Choosing moments to bound the energy of an acyclic C₁₁H₁₃ non-Kekulé triradical in the Hubbard model

The molecule is C₁₁H₁₃, with the SMILES [CH2]C([CH2])=CC(=C)C([CH2])=CC=C. Its 11 carbons, numbered in that order, have one π orbital each, and the 10 bonds are 1–2–3, 4–5–6, 7–8, 9–10–11, 2–4, 5–7 and 7–9. The Hamiltonian is H = −t Σ hᵢⱼ + U Σ nᵢ↑nᵢ↓, where hᵢⱼ = Σσ (c†ᵢσ cⱼσ + h.c.) hops along a bond. Here t = 1 and U = 4, so energies are in units of t.

E₀ is the lowest energy of this finite lattice model with 11 π electrons. Which of 10 families of constraints raise a lower bound on it most?

Bounds are rounded outwards (lower ones down, upper ones up), and in the table of candidates, shares between 1.5% and 2% are rounded down. Unless stated otherwise, gaps and percentages come from the printed numbers.

The Hückel levels are ±2.157, ±1.732, ±1.314, ±0.789 and 0 (three times), so 11 free electrons leave an open shell, with three in the three orbitals at 0, at a total of −11.98. With the interaction, the best determinant found gives E₀ ≤ −4.627, and a Lanczos vector of spin 1/2 over 213,444 determinants gives E₀ ≤ −5.539. Their difference, 0.912, serves as the correlation energy.

A ground state chosen with total Sᶻ = ½ makes the matrix ⟨A†B⟩ positive semidefinite for A, B in any list of operators, and has ⟨A†(Σnᵢ − 11)⟩ = ⟨A†(Sᶻ − ½)⟩ = 0, so the least ⟨H⟩ under these conditions is a lower bound. The first list has 1, cᵢσ, nᵢ, nᵢ↑nᵢ↓, cᵢ↑cᵢ↓, the spins Sᵢ and their adjoints. Averaging over particle–hole conjugation and the symmetry (1↔3) leaves 387 unknown moments, and the bound is −11.984, which up to rounding is no better than dropping the interaction. No state has the optimal moments found. They make atom 2 empty, single and double with probabilities p₀ = 0.000, p₁ = 1.000 and p₂ = 0.000, for which Cauchy–Schwarz limits √(⟨h₁₂⟩² + ⟨h₂₃⟩² + ⟨h₂₄⟩²) to √(8p₁)(√p₀ + √p₂) = 0.00, yet they have √(1.226² + 1.226² + 0.956²) = 1.98.

At atom 2 the equations of motion are
  [c₂↑, H] = −c₁↑ − c₃↑ − c₄↑ + 4n₂↓c₂↑,
  [n₂↓c₂↑, H] = 4n₂↓c₂↑ − (n₂↓c₁↑ − S⁻₂c₁↓ + c†₁↓c₂↑c₂↓) − (n₂↓c₃↑ − S⁻₂c₃↓ + c†₃↓c₂↑c₂↓) − (n₂↓c₄↑ − S⁻₂c₄↓ + c†₄↓c₂↑c₂↓).
They suggest some of these 10 candidates, each taken together with adjoints, spin-rotated images and i ↔ j:
- Hubbard operators: nᵢ↓cᵢ↑ on the 11 atoms
- bond hops: c†ᵢσ cⱼσ′ on the 10 bonds
- spin-dressed electrons: Sᶻᵢcⱼ↑ + S⁻ᵢcⱼ↓ on the 10 bonds
- charge-dressed electrons: nᵢcⱼ↑ on the 10 bonds
- spin-3/2 operators: S⁺ᵢcⱼ↓ on the 10 bonds
- assisted hops: Σσ (nᵢ,−σ − ½)c†ᵢσ cⱼσ on the 10 bonds
- distant spin dressings: Sᶻᵢcₖ↑ + S⁻ᵢcₖ↓ on the 12 pairs i, k two bonds apart
- distant charge dressings: nᵢcₖ↑ on the 12 pairs i, k two bonds apart
- two-site density matrices: ρ ⪰ 0 on the 10 bonds
- three-site density matrices: ρ ⪰ 0 on the 12 connected triples

Each round tries every candidate left. The table gives the share of the remaining gap that it closes, and the best is kept. A row ends when its family is kept. We stop after six rounds. Figures for sets whose bounds aren't printed use unrounded values.

candidate | round 1 | round 2 | round 3 | round 4 | round 5 | round 6
Hubbard operators | 85% | 12% | 13% | 18% | 13%
bond hops | 85%
spin-dressed electrons | 0% | 30% | 61%
charge-dressed electrons | 65% | 2% | 0% | 1.7% | 1% | 5%
spin-3/2 operators | 0% | 6% | 3% | 0.2% | 0.2% | 1%
assisted hops | 51% | 11% | 18% | 18%
distant spin dressings | 0% | 1% | 0.1% | 6% | 5% | 17%
distant charge dressings | 1% | <0.1% | 0% | 1.9% | 1.6% | 5%
two-site density matrices | 42% | 8% | 0% | 0% | 0% | 0%
three-site density matrices | 77% | 46%

round | added | moments | largest block | seconds for the kept set | E₀ ≥ | gap/correlation energy
1 | bond hops | 897 | 38 | 1.1 | −6.519 | 107%
2 | three-site density matrices | 1723 | 38 | 4.4 | −6.072 | 58%
3 | spin-dressed electrons | 1931 | 38 | 6.3 | −5.748 | 23%
4 | assisted hops | 2451 | 56 | 11 | −5.710 | 19%
5 | Hubbard operators | 2633 | 56 | 11 | −5.688 | 16%
6 | distant spin dressings | 3403 | 59 | 19 | −5.662 | 13%

The spin-dressed electrons work together with the bond hops: they raise the bound by under 0.001 in round 1, but by 0.289 in round 2. Once the bond hops are in, the gain from Hubbard operators falls from 5.448 to 0.116. Leaving one family out of the final set multiplies its gap by 1.28 (bond hops), 1.34 (three-site density matrices), 2.5 (spin-dressed electrons), 1.12 (assisted hops), 1.33 (Hubbard operators) and 1.21 (distant spin dressings).

Here are some uncertified moments of the optima found, beside the symmetry-averaged trial state's. Some spin correlations are left out.

moment | round 1 | round 2 | round 6 | trial state
⟨n₁↑n₁↓⟩ | 0.061 | 0.053 | 0.053 | 0.054
⟨n₂↑n₂↓⟩ | 0.100 | 0.124 | 0.122 | 0.121
⟨n₄↑n₄↓⟩ | 0.084 | 0.086 | 0.089 | 0.087
⟨n₅↑n₅↓⟩ | 0.101 | 0.120 | 0.118 | 0.120
⟨n₆↑n₆↓⟩ | 0.065 | 0.062 | 0.060 | 0.062
⟨h₁₂⟩ | 1.008 | 0.932 | 0.928 | 0.945
⟨h₂₄⟩ | 0.928 | 0.966 | 0.849 | 0.793
⟨h₄₅⟩ | 0.994 | 1.027 | 0.933 | 0.885
⟨h₅₆⟩ | 1.062 | 1.032 | 1.038 | 1.070
⟨h₅₇⟩ | 0.857 | 0.793 | 0.673 | 0.647
⟨S₁·S₂⟩ | – | −0.335 | −0.308 | −0.321
⟨S₂·S₄⟩ | – | −0.322 | −0.246 | −0.218
⟨S₄·S₅⟩ | – | −0.357 | −0.290 | −0.267
⟨S₅·S₆⟩ | – | −0.368 | −0.372 | −0.391

The mean occupations per one-electron orbital, each rounded on its own, are:

level | round 1 | round 2 | round 6 | trial state
−2.157 | 1.881 | 1.887 | 1.837 | 1.841
−1.732 | 1.848 | 1.840 | 1.803 | 1.794
−1.314 | 1.812 | 1.788 | 1.754 | 1.737
−0.789 | 1.719 | 1.667 | 1.645 | 1.616
0.000 | 1.000 | 1.000 | 1.000 | 1.000
0.789 | 0.281 | 0.333 | 0.355 | 0.384
1.314 | 0.188 | 0.212 | 0.246 | 0.263
1.732 | 0.152 | 0.160 | 0.197 | 0.206
2.157 | 0.119 | 0.113 | 0.164 | 0.159

With the multipliers checked in interval arithmetic, the families kept give −5.662 ≤ E₀ ≤ −5.539. For other values of U, here is the bracket with the first list and Hubbard operators, and the share of it that one more family closes.

U | 1 | 2 | 8 | 16
E₀ ≤ | −9.788 | −8.009 | −3.190 | −1.665
E₀ ≥ | −10.153 | −8.672 | −4.190 | −2.342
bond hops | 3% | 9% | 9% | 6%
spin-dressed electrons | 66% | 63% | 60% | 63%
charge-dressed electrons | 12% | 14% | 18% | 16%
spin-3/2 operators | 0.2% | 0.1% | 0.2% | 0.4%
assisted hops | 0% | 0% | 0% | 1%
distant spin dressings | 56% | 46% | 20% | 10%
distant charge dressings | 17% | 10% | 1% | 0.2%
two-site density matrices | 0% | 0% | 0.1% | 2%
three-site density matrices | 34% | 33% | 40% | 44%